A ±J spin glass on the Shastry–Sutherland lattice, repeating every 24 sites

The infinite Shastry–Sutherland lattice has sites (1,−2), (−2,−1), (2,1), (−1,2), repeated with periods (6,0) and (0,6), with metric R² = x² + y². Spins σ = ±1 have H = −Σ J σσ′, with bonds on the pairs at R² = 8 and those at 10. The couplings have periods (18,0) and (0,12). A cell's sites are a (1,−2), b (7,−2), c (13,−2), d (−2,−1), e (4,−1), f (10,−1), g (2,1), h (8,1), i (14,1), j (−1,2), k (5,2), l (11,2), m (1,4), n (7,4), o (13,4), p (−2,5), q (4,5), r (10,5), s (2,7), t (8,7), u (14,7), v (−1,8), w (5,8), x (11,8). Two letters name a bond, which may cross into the next cell. Unless listed, J = 1.

Sample 1: J = −1 on ae, ag, as, be, bf, cf, eg, ew, fh, fl, fx, hl, io, jp, kn, lo, op, ou, pu, sv, sw.
Sample 2: J = −1 on bh, dv, ek, fh, mp, nq, nr, or, ou, pu, pv, qw, rt, sw.
Sample 3: J = −1 on as, bf, cd, ek, fh, gj, gk, hn, kn, kq, lr, ou, pu, pv, qs, rt, rx, tx.
Sample 4: J = −1 on ae, av, bt, cd, ci, cu, dj, fl, gj, il, jm, lo, mp, mq, or, pu, pv, qs, rt, sv, sw, tw, tx.

Bound each sample's ground-state energy per cell, E₀, over all configurations of the infinite lattice.

Per cell, E = −S + 2W, where S is the sum of the strengths |J|, and W is that sum over the broken (positive) terms. A loop with a negative product of J is frustrated: it must break a bond. If such loops are weighted so that those through each term add to at most its strength, their total weight is at most W. Those tried here repeat no letter, and loops must close in the infinite lattice.

Sample 1 has S = 60. Its shortest candidates have 3 terms (aeg, egk, fhl, hkn, jmp, knq, lor, opu, puv, qsw), and the best weights give W ≥ 7. Breaking eg, fh, jm, kn, lo, pu, qs in every cell would pay for these, but gives adjg no break. Allowing up to 4, 5 terms (20, 40 candidates) gives 17/2, 9.
The certificate puts weight 1 on egk, fhl, hkn, lor, adjg; 1/2 on jmp, opu, puv, ijpo, mqws, mpvs, aewqs, nqswt. So E₀ ≥ −60 + 2·9 = −42.
Setting σ = +1 only on e, f, o, s breaks ag, ek, hl, jp, kn, ms, or, pu, qs, so W = 9 and E₀ = −42. The shortest loops proved 78% of W.

Sample 2 has S = 60. Its shortest candidates have 3 terms (adv, egk, fhl, jmp, knq, lor, rtx), and the best weights give W ≥ 7. Breaking ad, eg, fh, jm, kn, lo, rt in every cell would pay for these, but gives aews no break. Allowing up to 4, 5, 6 terms (17, 37, 103 candidates) gives 8, 53/6, 9.
The certificate puts weight 1 on adv, egk, fhl, knq, lor, rtx, aews, ijmpo, gjpvsm. So E₀ ≥ −60 + 2·9 = −42.
Setting σ = +1 only on h, k, n, t, u, v, w, x, and reversing all spins with each step of (0,12), breaks as, dv, gk, hl, kq, mp, or, rx, sv, so W = 9 and E₀ = −42. The shortest loops proved 78% of W.

Sample 3 has S = 60. Its shortest candidates have 3 terms (asv, cdi, fhl, gjm, lor, mqs, nrt, qsw, rtx), and the best weights give W ≥ 7. Breaking as, cd, fh, gj, lo, qs, rt in every cell would pay for these, but gives bflh no break. Allowing up to 4, 5, 6 terms (19, 45, 105 candidates) gives 17/2, 53/6, 9.
The certificate puts weight 1 on cdi, gjm; 1/2 on asv, fhl, mqs, nrt, qsw, rtx, aews, ilro, mpvs, bhkew, bekhf, hlorn, louxr, begknh. So E₀ ≥ −60 + 2·9 = −42.
Setting σ = +1 only on b, h, k, u, v, x, and reversing all spins with each step of (0,12), breaks be, cd, ew, gj, hl, lr, qs, rt, sv, so W = 9 and E₀ = −42. The shortest loops proved 78% of W.

Sample 4 has S = 60. Its shortest candidates have 3 terms (adv, aeg, cux, dij, fhl, nrt, opu), and the best weights give W ≥ 7. Breaking ad, ae, cu, di, fh, nr, op in every cell would pay for these, but gives bflh no break. Allowing up to 4 terms (19 candidates) gives 9.
The certificate puts weight 1 on aeg, adv, cux, dij, fhl, nrt, opu, gkqm, mpvs. So E₀ ≥ −60 + 2·9 = −42.
Setting σ = +1 only on a, d, g, i, m, o, s, t, u, v breaks av, eg, fl, gk, ij, nt, op, sv, ux, so W = 9 and E₀ = −42. The shortest loops proved 78% of W.

All this took 0.4 s, with the cell's loops already listed.